Two-electron density-matrix bounds for HSCO with its O–C–S–H dihedral at 90°, (5e, 4o)

The model geometry is planar Cs, with these bond lengths in Å: C–O 1.17; C–S 1.78; S–H 1.35. Angles: O–C–S 129°, H–S–C 94°. Dihedral: O–C–S–H 180°. From there the two halves turn rigidly about C–S, until the dihedral O–C–S–H is 90°. H is the Coulomb Hamiltonian of 5 electrons in the 4 natural orbitals of a doublet CASSCF/cc-pVDZ solution, with 13 inner orbitals kept full. This finite model is defined by its integrals in double precision, and its lower bounds say nothing about the continuum.

Orbitals (main atomic weights):
1: π(C–O); O 2p 71%, C 2p 18%
2: π(C–O); O 2p 66%, C 2p 32%
3: π*(C–O); C 2p 44%, C 2s 21%, O 2p 20%
4: π*(C–O); C 2p 64%, O 2p 32%

The determinant Φ with occupations |2210⟩ and unpaired spins up lies at −510.7851 hartree. E is H's lowest doublet eigenvalue, in millihartree (mEh) from there, and −E will be called the correlation energy. How closely does each positivity condition bound E, and what does it forbid?

Energy bounds are rounded outwards (lower ones down, upper ones up). The gaps and percentages that follow come from the printed numbers, and are rounded up where marked ≤ and down where marked ≥.

⟨H⟩ is linear in the one- and two-electron density matrices (the moments), so its minimum under conditions that every state obeys is a lower bound, here certified in interval arithmetic. The minimizing moments are called the optimum. With annihilators a, occupations n = a†a and their total N, ⟨B†B⟩ ≥ 0 for any linear combination B of monomials aa (D), a†a† (Q) or a†a (G). For aaa (T1), the three-electron terms cancel in ⟨B†B + BB†⟩ ≥ 0. With S_z = S = 1/2, the sum rules are ⟨X(N↑ − 3)⟩ = ⟨X(N↓ − 2)⟩ = ⟨XS₊⟩ = 0 for X = 1 or a†a. They fix 3 ↑↑, 6 ↑↓ and 1 ↓↓ electron pairs, and 0, 2 and 1 hole pairs. The 198 distinct moments fill blocks of these sizes.
operators | size
D, Q, ΔS_z = 0 | 16
D, Q, ΔS_z = ±1 | 6
G, ΔS_z = 0 | 32
G, ΔS_z = ±1 | 16
T1, ΔS_z = ±1/2 | 24
T1, ΔS_z = ±3/2 | 4

H couples Φ by V = 175 mEh to a function with occupations |2012⟩ that lies Δ = 944 above it, so those two alone reach about Δ/2 − √(V² + Δ²/4) = −31. Full CI (20 doublet functions) gives a state Ψ with the leading weights |2210⟩ 0.953, |2012⟩ 0.025, |1121⟩ 0.017, |2111⟩ 0.0026, |1022⟩ 0.0012, |0212⟩ 0.00061 and occupations 1.980, 1.928, 1.017, 0.074. Ψ proves E ≤ −49.1012 and is numerically exact, so a lower bound's gap to that is its own slack. Among cheaper upper bounds, CISD (18 functions) gives −47.49, with excitations counted by orbital occupations.

In the ladder, Pauli caps each spin orbital at one electron. An eigenvalue is the least value of a condition's mean square over B with coefficients of norm 1, and the last column has those below −10⁻⁵ of the next two conditions, at each optimum.
conditions | E ≥ | gap | gap over −E | seconds | eigenvalues
D | −1060 | 1010.8988 | 2059% | 0.02 | Q −1.4, G −3.7
D+Pauli | −911 | 861.8988 | 1755% | 0.02 | Q −0.95, G −2.4
DQ | −103.6 | 54.4988 | 111% | 0.03 | G −0.17, T1 −0.17
DG | −50.065 | 0.9638 | 2.0% | 0.05 | Q −0.0031, T1 −0.0046
DQG | −49.821 | 0.7198 | 1.5% | 0.06 | T1 −0.0014
DQG+T1 | −49.1013 | 0.0001 | ≤ 0.00021% | 0.09 | –

The D+Pauli optimum violates Q, for example on orbitals 1 [π(C–O)] and 3 [π*(C–O)]. For B = a†₁↑a†₃↑, B†B = (1−n₁↑)(1−n₃↑) = 1 − n₁↑ − n₃↑ + n₁↑n₃↑ has the rounded mean 0.000 in Ψ, but −0.499 in that optimum. In all, Q closes 94% of the D+Pauli gap. Imposing this inequality alone gives E ≥ −900, or 1.4% of the gain from Q. All of Q on these 2 orbitals gives E ≥ −737, or 22% of that gain.

The DQ optimum violates G, for example on orbitals 1, 2 [π(C–O)] and 3, 4 [π*(C–O)]. Take B₁ = a†₄↑a₂↑, B₂ = a†₃↓a₁↓ and B₃ = a†₂↓a₄↓.
rounded mean of | Ψ | DQ
B₁†B₁ = n₂↑(1−n₄↑) = n₂↑ − n₂↑n₄↑ | 0.959 | 0.928
B₂†B₂ = n₁↓(1−n₃↓) = n₁↓ − n₁↓n₃↓ | 0.979 | 0.920
B₃†B₃ = (1−n₂↓)n₄↓ = n₄↓ − n₂↓n₄↓ | 0.032 | 0.070
B₁†B₂ = a†₂↑a₄↑a†₃↓a₁↓ = −a†₂↑a†₃↓a₄↑a₁↓ | −0.012 | −0.004
B₁†B₃ = a†₂↑a₄↑a†₂↓a₄↓ = a†₂↑a†₂↓a₄↓a₄↑ | −0.155 | −0.255
B₂†B₃ = a†₁↓a₃↓a†₂↓a₄↓ = a†₁↓a†₂↓a₄↓a₃↓ | 0.071 | 0.251
For B = B₁ − B₂ + 3B₃, the last column gives ⟨B†B⟩ = 0.928 + 0.920 + 9×0.070 + 2×0.004 − 6×0.255 − 6×0.251 = −0.550, against 0.894 in Ψ. In all, G closes 99% of the DQ gap. Imposing this 3×3 block alone gives E ≥ −86.3, or 32% of the gain from G.

The DG optimum violates Q, for example on orbitals 1, 2 [π(C–O)] and 3, 4 [π*(C–O)]. Take B₁ = a†₂↓a†₄↑ and B₂ = a†₁↓a†₃↑.
rounded mean of | Ψ | DG
B₁†B₁ = (1−n₂↓)(1−n₄↑) = 1 − n₂↓ − n₄↑ + n₂↓n₄↑ | 0.0056 | 0.0058
B₂†B₂ = (1−n₁↓)(1−n₃↑) = 1 − n₁↓ − n₃↑ + n₁↓n₃↑ | 0.0005 | −0.0004
B₁†B₂ = a₄↑a₂↓a†₁↓a†₃↑ = a†₁↓a†₃↑a₄↑a₂↓ | 0.0004 | 0.0034
The last column's −0.0004 for B₂ is already impossible, and the cross term makes it worse. For B = B₁ − 2B₂, ⟨B†B⟩ = 0.0058 − 4×0.0004 − 4×0.0034 = −0.0094, against 0.0060 in Ψ. In all, Q closes 25% of the DG gap. Imposing this 2×2 block alone gives E ≥ −50.019, or 19% of the gain from Q.

The DQG optimum violates T1, for example on orbitals 1, 2 [π(C–O)] and 3, 4 [π*(C–O)]. Take B₁ = a₂↓a₂↑a₁↓, B₂ = a₄↑a₃↓a₂↓ and B₃ = a₄↓a₃↓a₂↑ (braces are anticommutators).
rounded mean of | Ψ | DQG
{B₁†, B₁} = n₁↓n₂↑n₂↓ + (1−n₁↓)(1−n₂↑)(1−n₂↓) = 1 − n₁↓ − n₂↑ − n₂↓ + n₁↓n₂↑ + n₁↓n₂↓ + n₂↑n₂↓ | 0.9543 | 0.9529
{B₂†, B₂} = n₂↓n₃↓n₄↑ + (1−n₂↓)(1−n₃↓)(1−n₄↑) | 0.0107 | 0.0114
{B₃†, B₃} = n₂↑n₃↓n₄↓ + (1−n₂↑)(1−n₃↓)(1−n₄↓) | 0.0060 | 0.0061
{B₁†, B₂} = [n₂↓ + (1−n₂↓)]a†₁↓a†₂↑a₄↑a₃↓ = a†₁↓a†₂↑a₄↑a₃↓ | 0.1001 | 0.1055
{B₁†, B₃} = −[n₂↑ + (1−n₂↑)]a†₁↓a†₂↓a₄↓a₃↓ = −a†₁↓a†₂↓a₄↓a₃↓ | −0.0706 | −0.0761
{B₂†, B₃} = [n₃↓ + (1−n₃↓)]a†₂↓a†₄↑a₄↓a₂↑ = a†₂↓a†₄↑a₄↓a₂↑ | −0.0071 | −0.0075
For B = B₁ − 5B₂ + 4B₃, the last column gives ⟨B†B + BB†⟩ = 0.9529 + 25×0.0114 + 16×0.0061 − 10×0.1055 − 8×0.0761 + 40×0.0075 = −0.0283, against 0.0360 in Ψ. In all, T1 closes 99.99% of the DQG gap. Imposing this 3×3 block alone gives E ≥ −49.499, or 45% of the gain from T1.

The optima's moments, here and above, are uncertified. In this selection, n with no arrow counts both spins, and S is an orbital's spin.
rounded mean of | Ψ | DQG+T1 | DQG | DQ
n₁ | 1.980 | 1.980 | 1.979 | 1.919
n₂ | 1.928 | 1.928 | 1.926 | 1.860
n₃ | 1.017 | 1.017 | 1.019 | 1.078
n₄ | 0.074 | 0.074 | 0.076 | 0.142
a†₄↑a†₄↓a₂↓a₂↑ | −0.155 | −0.155 | −0.158 | −0.255
a†₄↑a†₄↓a₁↓a₁↑ | −0.024 | −0.024 | −0.025 | −0.024
S₂·S₄ | −0.011 | −0.011 | −0.011 | 0.000
S₁·S₂ | −0.004 | −0.004 | −0.004 | 0.001

So −49.1013 ≤ E ≤ −49.1012. CISD provably holds at least 47.49/49.821 ≥ 95.3% of the correlation energy by DQG, and 47.49/49.1013 ≥ 96.7% by DQG+T1.